Bounds on the charge gap of the 2-vinylallyl radical in the Pariser–Parr–Pople model

The molecule is C₅H₇, with the SMILES [CH2]C(=C)C=C. Its five carbons, numbered in that order, have one π orbital each, and the four bonds are 1–2–3, 4–5 and 2–4. The Hamiltonian is H = −t Σ hᵢⱼ + U Σ nᵢ↑nᵢ↓ + Σ Vᵢⱼ(nᵢ − 1)(nⱼ − 1), where hᵢⱼ = Σσ (c†ᵢσ cⱼσ + h.c.) hops along a bond. Here t = 2.4 eV and U = 11.13 eV. The geometry is idealized as flat, with bonds of 1.4 Å and 120° angles; 1–2–4–5 is trans. The last sum has each pair of atoms once. At r Å apart, Vᵢⱼ is the Mataga–Nishimoto form U/(1 + Ur/14.4) rounded to 0.01 eV, which at the shortest distances gives 5.35 eV at 1.40 Å, 3.87 eV at 2.425 Å and 3.52 eV at 2.80 Å.

E(N) is the lowest energy of this finite lattice model with N π electrons and any spin. We bound Δ = E(6) + E(4) − 2E(5), the model's ionization energy less its electron affinity.

Bounds are rounded outwards (lower ones down, upper ones up). Differences and percentages come from the printed numbers.

The Hückel levels are ±4.4346, ±1.8369 and 0 eV, so five free electrons leave an open shell, with one in the orbital at 0 eV. Atom by atom, the frontier orbital is (0.71, 0, −0.71, 0, 0) at 0 eV. The interaction alone is least for occupations such as 11110, 11111 and 21111, with 4, 5 and 6 electrons. The graph is bipartite, so particle–hole symmetry gives E(6) = E(4) + 11.13 eV.

energy | N = 4 | N = 5 | N = 6 | second difference
free electrons | −12.5430 | −12.5430 | −12.5430 | 0.0000
least interaction energy | 0 | 0 | 11.13 | 11.13
best determinant found (upper bounds) | −7.988 | −6.508 | 3.142 | 8.170
numerical eigenvector (upper bounds) | −9.055 | −7.440 | 2.075 | 7.900

The numerical eigenvectors have spins 0, 1/2 and 0. To prove Δ > 0, lower bounds on E(4) and E(6) must add up to more than 2×(−7.440) = −14.880 eV. For each N we minimize ⟨H⟩ over moments for which ⟨A†B⟩ is a positive semidefinite matrix and ⟨A†(Σnᵢ − N)⟩ = 0, and verify the dual solution in interval arithmetic. For N = 5 every multiplet has a member with total Sᶻ = ½, so that is fixed too. Rung 0 draws A and B from 1, cᵢσ, nᵢ, nᵢ↑nᵢ↓, cᵢ↑cᵢ↓ and the spins Sᵢ, and each later rung adds a family, all together with adjoints, spin-rotated images and i ↔ j.

rung | added | most moments | seconds | E(4) ≥ | E(5) ≥ | E(6) ≥ | Δ ≥ | Δ ≤
0 | – | 90 | 0.2 | −12.626 | −12.544 | −1.496 | 0.758 | 18.108
1 | nᵢ↓cᵢ↑ on the 5 atoms | 120 | 0.2 | −10.253 | −8.274 | 0.877 | 5.504 | 9.568
2 | c†c and cc on all 10 pairs (the D, Q and G conditions) | 315 | 1 | −9.130 | −7.498 | 2.000 | 7.750 | 8.016
3 | Sᶻᵢcⱼ↑ + S⁻ᵢcⱼ↓ on the 4 bonds | 359 | 1 | −9.124 | −7.485 | 2.006 | 7.762 | 7.990
4 | nᵢcⱼ↑ on the 4 bonds | 427 | 1.2 | −9.099 | −7.472 | 2.031 | 7.812 | 7.964
5 | c†ⱼ↓cᵢ↑cᵢ↓ on the 4 bonds | 511 | 1.7 | −9.077 | −7.461 | 2.053 | 7.856 | 7.942
6 | Sᶻᵢcₖ↑ + S⁻ᵢcₖ↓ on the 4 pairs i, k two bonds apart | 640 | 2.8 | −9.069 | −7.450 | 2.061 | 7.872 | 7.920

Rung 0 is the first to prove Δ > 0. By the last, five electrons are favoured over both 4 and 6 for every chemical potential between −7.440 + 9.069 = 1.629 and 2.061 + 7.440 = 9.501 eV. Rung 2 shows that the determinants' 8.170 eV is too high. The last brackets on the three energies are 0.014, 0.010 and 0.014 eV wide, which makes that on Δ 0.048 eV wide, or 0.61% of the trial states' |Δ|.

Rung 6 gives these bounds when it is told less about the sector.

rung 6 with | E(4) ≥ | E(5) ≥ | E(6) ≥ | Δ ≥ | Δ ≤
no condition on Sᶻ | −9.069 | −7.462 | 2.061 | 7.872 | 7.944
only ⟨Σnᵢ⟩ = N | −9.071 | −7.462 | 2.059 | 7.868 | 7.944

These are some of the last rung's uncertified moments, with the trial states' in brackets.

moment | N = 4 | N = 5 | N = 6
⟨n₁⟩ | 0.618 (0.616) | 1.000 (1.000) | 1.382 (1.384)
⟨n₂⟩ | 0.865 (0.865) | 1.000 (1.000) | 1.135 (1.135)
⟨n₃⟩ | 0.632 (0.629) | 1.000 (1.000) | 1.368 (1.371)
⟨n₄⟩ | 1.004 (1.007) | 1.000 (1.000) | 0.996 (0.993)
⟨n₅⟩ | 0.880 (0.883) | 1.000 (1.000) | 1.120 (1.117)
Σ⟨nᵢ↑nᵢ↓⟩ | 0.423 (0.426) | 0.602 (0.604) | 1.423 (1.426)

For the plain Hubbard model on the same graph, in units of t, rung 6 gives:

model | E(4) | E(5) | E(6) | Δ ≥ | trial Δ | Δ ≤
Hubbard, U = 1t | [−4.463, −4.462] | [−4.215, −4.214] | [−3.463, −3.462] | 0.502 | 0.504 | 0.506
Hubbard, U = 2t | [−3.902, −3.900] | [−3.420, −3.417] | [−1.902, −1.900] | 1.030 | 1.034 | 1.040
Hubbard, U = 4t | [−3.217, −3.208] | [−2.350, −2.344] | [0.783, 0.792] | 2.254 | 2.272 | 2.284